Ranking 5 shapes of H₅⁴⁺

Shape I: Sites 1–5 are fixed at (0,0,1), (1,0,0), (2,0,1), (2,1,0) and (3,1,1), in units of 1.6/√2.
Shape II: Sites 1–5 are fixed in the xy plane at (0,0), (1,1), (3,1), (4,0) and (5,1), with x in units of 0.8 and y in units of 0.8√3.
Shape III: Sites 1–5 are fixed at (0,0,1), (1,0,0), (1,1,1), (2,0,1) and (3,1,1), in units of 1.6/√2.
Shape IV: Sites 1–5 are fixed at (0,0,1), (1,1,0), (1,1,2), (1,1,4) and (2,2,3), in units of 1.6/√3.
Shape V: Sites 1–5 are fixed at (0,2,1), (1,1,0), (2,0,1), (3,1,2) and (4,2,1), in units of 1.6/√3.
Each site holds a proton. An electron in ℝ³ has H = −½Δ − Σ Zᵢ/rᵢ in atomic units, Zᵢ being the 5 charges and rᵢ its distances to them. How do I, II, III, IV and V rank by the ground energy E, and by E + U with the nuclear repulsion U?

Bounds are rounded outwards (lower ones down, upper ones up). Differences and the percentage come from the printed bounds.

First, each one's point group, its repulsion, and the upper bound from an atomic orbital exp(−Zᵢrᵢ) on the best site:
I (C₁): U = 6/1.6 + 1/√5.12 + 2/√7.68 + 1/√12.8 is in [5.1931, 5.1932]. Site 3 feels the potential 3/1.6 + 1/2.26 ≈ 2.32, and gives E ≤ −2.60.
II (Cs): U = 5/1.6 + 2/√7.68 + 2/3.2 + 1/√17.92 is in [4.7079, 4.7080]. Site 3 feels the potential 3/1.6 + 1/2.77 ≈ 2.24, and gives E ≤ −2.53.
III (C₁): U = 6/1.6 + 2/√5.12 + 1/√7.68 + 1/√12.8 is in [5.2742, 5.2743]. Site 3 is as in I.
IV (C₂h): U = 4/1.6 + 2/√(10.24/3) + 2/√(28.16/3) + 1/3.2 + 1/√(40.96/3) is in [4.8184, 4.8185]. Site 3 feels the potential 2/1.6 + 2/1.85 ≈ 2.33, and gives E ≤ −2.62.
V (C₂): U = 4/1.6 + 3/√(20.48/3) + 2/√(28.16/3) + 1/√(40.96/3) is in [4.5716, 4.5717]. Site 3 feels the potential 2/1.6 + 2/2.61 ≈ 2.02, and gives E ≤ −2.36.

By Lieb's monotonicity theorem, E can't fall if none of the 10 distances shrinks.
E(I) ≤ E(II): going from one to the other stretches R₁₃ from 2.26 to 2.77, R₁₄ from 2.77 to 3.2, R₁₅ from 3.58 to 4.23, R₂₄ from 1.6 to 2.77 and R₂₅ from 2.77 to 3.2.
E(I) ≤ E(V): going from one to the other stretches R₁₃ from 2.26 to 2.61, R₁₄ from 2.77 to 3.06, R₁₅ from 3.58 to 3.70, R₂₄ from 1.6 to 2.61, R₂₅ from 2.77 to 3.06 and R₃₅ from 1.6 to 2.61.
E(III) ≤ E(I): sending III's sites 1–5 to I's 5, 4, 3, 2, 1 stretches R₁₄ from 2.26 to 2.77.

Write E = −k²/2. Relative to −½Δ + k²/2, each k/rᵢ has the eigenvalue 1/n on the nth shell of Sturmians (hydrogen orbitals with exponent k) about its site. Raising these to 1/(N+1) past shell N can only strengthen the attraction, and dropping them only weaken it, so finite matrices enclose E (Birman–Schwinger). The table has these enclosures, and how many of the 10 pairs they order.
N | I | II | III | IV | V | by E | by E+U | time
2 | [−3.34, −2.21] | [−3.23, −1.95] | [−3.37, −2.27] | [−3.22, −1.99] | [−3.15, −1.89] | 0 | 0 | 60 ms
4 | [−3.06, −2.93] | [−2.83, −2.62] | [−3.11, −2.99] | [−2.87, −2.71] | [−2.75, −2.58] | 6 | 6 | 0.1 s
6 | [−3.036, −3.010] | [−2.791, −2.751] | [−3.085, −3.060] | [−2.838, −2.808] | [−2.721, −2.688] | 10 | 10 | 0.3 s
9 | [−3.0297, −3.0215] | [−2.783, −2.772] | [−3.0788, −3.0711] | [−2.8308, −2.8216] | [−2.7129, −2.7030] | 10 | 10 | 3.0 s

With the best bounds above, the differences in E are I − III in [0.041, 0.058], IV − I in [0.190, 0.209], II − IV in [0.038, 0.059] and V − II in [0.059, 0.080]. So III < I < IV < II < V. The widest enclosure is 3.1% of the least difference between III and V, 0.3582. The single orbitals wrongly put IV below I and IV below III. The differences in E + U are II − V in [0.056, 0.078], IV − II in [0.051, 0.072], I − IV in [0.166, 0.185] and III − I in [0.023, 0.040]. So V < II < IV < I < III.